The order of the levels of the Morse potential

In the continuum in three dimensions, H = −∇² + V(r) (ħ = 1, mass ½), with V(r) = 80(12e^(−2r) − 2e^(−r)). A level's label starts with its number of radial nodes plus one. In what order do the lowest levels come, and how short a proof does each step have?

Bounds are rounded outwards (lower ones down, upper ones up), and each staircase's heights away from the curve that it bounds, sometimes with an extra margin. Gaps between levels come from the printed numbers.

At a fixed energy ε, the reduced radial function obeys w″ = Qw, with Q = ℓ(ℓ + 1)/r² + (V − ε). By Sturm's theorem its zeros count the sector's levels below ε, and raising Q can only remove zeros. So a staircase above Q can prove that one level is below ε, and a staircase below Q that the next is above. The table lists consecutive levels from a validated integration, with the running number of states, not counting spin. It then gives the gap to the next level, between the middles of their intervals and relative to the lower one's binding energy, a separating ε, and the fewest steps found for the two staircases, with at most 60 each and round radii.

level | E between | states | gap | ε | steps
1s | −4.335 and −4.334 | 1 | 6.3% | −4.2 | 49 + 36
1p | −4.060 and −4.059 | 4 | 13% | −3.8 | 23 + 15
1d | −3.527 and −3.526 | 9 | 22% | −3.1 | 14 + 11
1f | −2.765 and −2.764 | 16 | 34% | −2.3 | 12 + 6
1g | −1.821 and −1.820 | 25 | 36% | −1.5 | 15 + 17
2s | −1.171 and −1.170 | 26 | 15% | – | none found
2p | −0.9991 and −0.9990 | 29 | 24% | −0.88 | 56 + 26
1h | −0.7569 and −0.7568 | 40 | 11% | – | none found
2d | −0.6755 and −0.6754 | 45 | – | – | –

Two of these pairs of staircases are written out below. On a step of height ±k², let a be k times its length. Then y = w′/w becomes k(y + k tanh a)/(k + y tanh a) for +k², and k(y − k tan a)/(k + y tan a) for −k². w starts at zero, and the last step adds a zero if it's entered with y < −k. A wall is an infinitely high step, which starts w at zero or ends the count. Each row gives the radius where a step ends, its height (proved in interval arithmetic), a, the new y and the zeros so far. The proof itself uses unrounded a and y.

For 1d < −3.1, Q = 6/r² + 3.1 − 160e^(−r) + 960e^(−2r), and a staircase above Q must give at least one zero:
r | height | a | y | zeros
1.4 | wall | – | ∞ | 0
1.7 | 25.09 | 1.503 | 5.531 | 0
1.9 | 7.99 | 0.5653 | 3.486 | 0
2.05 | 2.31 | 0.2280 | 2.527 | 0
2.2 | −0.15 | 0.05809 | 1.816 | 0
2.35 | −1.6 | 0.1897 | 1.233 | 0
2.8 | −2.31 | 0.6839 | −0.003641 | 0
3 | −1.81 | 0.2691 | −0.3749 | 0
3.2 | −1.24 | 0.2227 | −0.6789 | 0
3.4 | −0.65 | 0.1612 | −0.9385 | 0
3.6 | −0.09 | 0.06000 | −1.178 | 0
3.9 | 0.65 | 0.2419 | −1.510 | 0
4.7 | 2 | 1.131 | −2.716 | 0
∞ | 3.16 | – | k ≈ 1.778 | 1

For 1f > −3.1, Q = 12/r² + 3.1 − 160e^(−r) + 960e^(−2r), and a staircase below Q must give no zeros:
r | height | a | y | zeros
1.7 | 10.06 | 5.392 | 3.172 | 0
1.9 | 3.96 | 0.3980 | 2.448 | 0
2.1 | 0.62 | 0.1575 | 1.731 | 0
2.25 | −0.73 | 0.1282 | 1.285 | 0
2.9 | −1.72 | 0.8525 | −0.1014 | 0
3.1 | −1.38 | 0.2349 | −0.3907 | 0
3.3 | −0.92 | 0.1918 | −0.6266 | 0
3.5 | −0.4 | 0.1265 | −0.8089 | 0
3.8 | 0.12 | 0.1039 | −1.020 | 0
4.2 | 0.83 | 0.3644 | −1.151 | 0
∞ | 1.59 | – | k ≈ 1.261 | 0

For 1g < −1.5, Q = 20/r² + 1.5 − 160e^(−r) + 960e^(−2r), and a staircase above Q must give at least one zero:
r | height | a | y | zeros
1.55 | wall | – | ∞ | 0
1.85 | 19.12 | 1.312 | 5.057 | 0
2.05 | 5.93 | 0.4870 | 3.177 | 0
2.2 | 1.58 | 0.1885 | 2.319 | 0
2.35 | −0.3 | 0.08216 | 1.686 | 0
2.5 | −1.4 | 0.1775 | 1.174 | 0
2.95 | −1.94 | 0.6268 | 0.1025 | 0
3.1 | −1.67 | 0.1938 | −0.1489 | 0
3.3 | −1.25 | 0.2236 | −0.4157 | 0
3.5 | −0.82 | 0.1811 | −0.6349 | 0
3.7 | −0.4 | 0.1265 | −0.8200 | 0
3.9 | −0.03 | 0.03464 | −0.9881 | 0
4.3 | 0.59 | 0.3072 | −1.231 | 0
5.1 | 1.33 | 0.9226 | −1.754 | 0
∞ | 1.77 | – | k ≈ 1.330 | 1

For 2s > −1.5, Q = 1.5 − 160e^(−r) + 960e^(−2r), and a staircase below Q must give at most one zero:
r | height | a | y | zeros
1.5 | 13.59 | 5.530 | 3.687 | 0
1.7 | 4.3 | 0.4147 | 2.651 | 0
1.85 | 0.07 | 0.03969 | 1.904 | 0
1.95 | −1.84 | 0.1356 | 1.443 | 0
2.05 | −3.19 | 0.1786 | 0.9778 | 0
2.2 | −4.45 | 0.3164 | 0.2493 | 0
3.2 | −5.17 | 2.274 | 3.368 | 1
3.4 | −3.43 | 0.3704 | 1.553 | 1
3.6 | −2.78 | 0.3335 | 0.7372 | 1
3.8 | −2.16 | 0.2939 | 0.2538 | 1
4 | −1.6 | 0.2530 | −0.06960 | 1
4.2 | −1.11 | 0.2107 | −0.2992 | 1
4.4 | −0.69 | 0.1661 | −0.4666 | 1
4.6 | −0.32 | 0.1131 | −0.5858 | 1
4.9 | −0.02 | 0.04243 | −0.7181 | 1
5.4 | 0.36 | 0.3000 | −0.8341 | 1
∞ | 0.79 | – | k ≈ 0.8888 | 1